A stack of three layers of electrons

Fermions with the Coulomb interaction fill parallel planes, each with density 1/(πr_s²) and a neutralizing background in that plane, with no tunnelling. In Hartree units, we bound the ground-state energy per particle, ε, for d = 0.3, 1 and 2.

Layer | Height z | Charge | r_s | Flavours | Principal masses
1 | 0 | −1 | 0.6 | 2 | 0.5
2 | d | −1 | 1 | 4 | 2, 18
3 | 2d | −1 | 2 | 6 | 5, 20

Bounds on ε are rounded outwards (lower ones down, upper ones up). Gaps and the trial's gain come from the printed numbers.

A layer with ν flavours has kinetic energy at least t = 1/(ν m r_s²), and its Fermi sea has the exchange energy −8/(3π√ν r_s), with m the masses' geometric mean and exchange reduced by the ellipse. From above, each layer is independently a sea, a polarized sea or a crystal (a polarized determinant of Gaussians on a triangular lattice). Let x be its share of the particles.

Layer | Share x | t | Exchange | Best state | Kinetic | Potential
1 | 100/145 | 2.77778 | −1.00 | sea | 2.7778 | −1.0004
2 | 36/145 | 0.04167 | −0.394 | polarized | 0.1667 | −0.7889
3 | 9/145 | 0.00417 | −0.168 | crystal | 0.0626 | −0.4970
So Σxt = 1.92631 and ε ≤ 1.045.

From below (Onsager, Lieb–Narnhofer), smear each charge of layer i, and its background, over a ball of radius Rᵢ, and let zᵢⱼ be the layers' distances. By Newton's theorem that can only lower repulsion. The smeared energy is positive, once the self-energies 3x/(5R) are added. A sheet's potential is −2πn|z|, so unsmearing the backgrounds costs xᵢ⟨|zᵢⱼ + h − h′| − zᵢⱼ⟩/r_s,j² for each ordered pair of layers, h and h′ being heights in their balls. Within a layer that's 18xR/(35r_s²). For hollow shells 3/5 and 18/35 become 1/2 and 2/3.

d = 0.3 | 1 | 2 | 3
R | 0.57 | 0.6 | 0.73
R/r_s | 0.95 | 0.60 | 0.37
self-energy | 0.72595 | 0.24828 | 0.05102
own background | 0.56158 | 0.07661 | 0.00583
The overlap 1–2 (0.57 + 0.6 > 0.3) costs 0.12269, 2–3 (0.6 + 0.73 > 0.3) costs 0.01509 and 1–3 (0.57 + 0.73 > 0.6) costs 0.00833. So ε ≥ 1.92631 − 1.02525 − 0.64402 − 0.14611, which certifies 0.110.

d = 1 | 1 | 2 | 3
R | 0.64 | 0.92 | 1.32
R/r_s | 1.1 | 0.92 | 0.66
self-energy | 0.64655 | 0.16192 | 0.02821
own background | 0.63054 | 0.11747 | 0.01053
The overlap 1–2 (0.64 + 0.92 > 1) costs 0.00629 and 2–3 (0.92 + 1.32 > 1) costs 0.00601. So ε ≥ 1.92631 − 0.83668 − 0.75854 − 0.01230, which certifies 0.318.

d = 2 | 1 | 2 | 3
R | 0.65 | 1.07 | 1.87
R/r_s | 1.1 | 1.1 | 0.94
self-energy | 0.63660 | 0.13922 | 0.01992
own background | 0.64039 | 0.13662 | 0.01492
The overlap 2–3 (1.07 + 1.87 > 2) costs 0.00067. So ε ≥ 1.92631 − 0.79574 − 0.79193 − 0.00067, which certifies 0.337.

ε ≥ | d = 0.3 | d = 1 | d = 2
equal shells | 0.025 (R = 0.47) | 0.219 (R = 0.58) | 0.221 (R = 0.59)
unequal shells | 0.029 | 0.256 | 0.275
unequal balls | 0.110 | 0.318 | 0.337
best gap/0.881, the trial's gain over Σxt | 106% | 83% | 80%